Two bosons in a lattice of five wells, in one dimension

Two bosons (ħ = m = 1) move in the continuum between hard walls at x = ±5, in the potential v(x) = −2 cos(πx). They have the softened dipolar repulsion w(r) = 1/(r² + 0.5625)^(3/2). E is the lowest level, and E′ the second level.

Bounds, including those on one-particle levels and Onsager's cost, are rounded outwards (lower ones down, upper ones up). Gaps come from the printed numbers.

The lowest one-particle levels are:
orbital | free wavenumber | energy to first order in v | certified at least
1 | (1/10)π | 0.049 + 0 | −0.344
2 | (1/5)π | 0.197 + 0 | −0.240
3 | (3/10)π | 0.444 + 0 | −0.086
4 | (2/5)π | 0.790 + 0 | 0.070
5 | (1/2)π | 1.234 − 1.000 | 0.142
Dropping w gives E ≥ −2 × 0.344 = −0.688.

Onsager: w is positive definite, so the two particles with countercharges 0.2 and 0.2 at −2 and 2 have energy ≥ 0, self-terms included. In place of their repulsion, v gains 0.2w(|x + 2|) + 0.2w(|x − 2|), at a cost of ½(2 + 0.2² + 0.2²)w(0) + 0.04w(4) ≤ 2.466. The new levels give E ≥ −2 × 0.189 − 2.466 = −2.844, worse than dropping w.

A preliminary trial state gives E ≤ −0.54. Bazley's inequality w ≥ P[P(w + c)⁻¹P]⁻¹P − c holds for any projection P and shift c > 0. If P keeps the orbital products with energy under the cutoff −0.54 + c, all others stay at or above −0.54, and a finite matrix gives the bound. For the orbitals (1,1) alone, ⟨w⟩ ≈ 0.532 would become 1/6.947 − 0.05 ≈ 0.094 at c = 0.05. The cutoff −0.49 keeps (1,1) and (1,2), where 1/(w + 0.05) ≈ [[6.947, 0], [0, 5.142]]. From unrounded entries and orbital energies, H becomes [[−0.59305, 0], [0, −0.43832]], which gives −0.594. The final trial state's main configurations in the first eight orbitals have these uncertified weights.
orbitals | energy | in that matrix's lowest state | in the final trial state
(1,1) | −2 × 0.344 = −0.688 | 1.0000 | 0.5842
(2,2) | −2 × 0.240 = −0.480 | left out | 0.2766
(1,3) | −0.344 − 0.086 = −0.430 | left out | 0.1288
(3,3) | −2 × 0.086 = −0.172 | left out | 0.0057
(2,4) | −0.240 + 0.070 = −0.170 | left out | 0.0032
(3,5) | −0.086 + 0.142 = 0.056 | left out | 0.0007
(4,4) | 2 × 0.070 = 0.140 | left out | 0.0004
all others | – | under 0.0005 | 0.0004

Rayleigh–Ritz gives upper bounds, and gaps are relative to w's effect, 0.140.
c | cutoff | states | lower | upper | gap | time
0.05 | −0.49 | 2 | −0.60 | −0.15 | 321% | 50 ms
0.3 | −0.24 | 6 | −0.554 | −0.542 | 8.6% | 50 ms
3 | 2.46 | 21 | −0.54842 | −0.54773 | 0.49% | 60 ms
10 | 9.46 | 73 | −0.548181 | −0.548164 | 0.012% | 70 ms
So −0.548181 ≤ E ≤ −0.548164. The trial state has ⟨w⟩ ≈ 0.0416 and largest natural occupations 1.395, 0.560, 0.044, 0.001.

The same method encloses the other states.
state | bound without w | main orbitals and weight | lower | upper | minus E
second level | −0.584 | (1,2), 53% | −0.3760041 | −0.3760031 | [0.1721599, 0.1721779]
third level | −0.480 | (3,3), 31% | −0.2799770 | −0.2799755 | [0.2681870, 0.2682055]

Other repulsions give:
w | E | E′ − E
0.1/(r² + 0.5625)^(3/2) | [−0.64416, −0.64415] | [0.11938, 0.11940]
0.25/(r² + 0.5625)^(3/2) | [−0.60728, −0.60727] | [0.13696, 0.13698]
0.5/(r² + 0.5625)^(3/2) | [−0.57698, −0.57697] | [0.15450, 0.15452]
1.5/(r² + 0.5625)^(3/2) | [−0.53085, −0.53084] | [0.18162, 0.18164]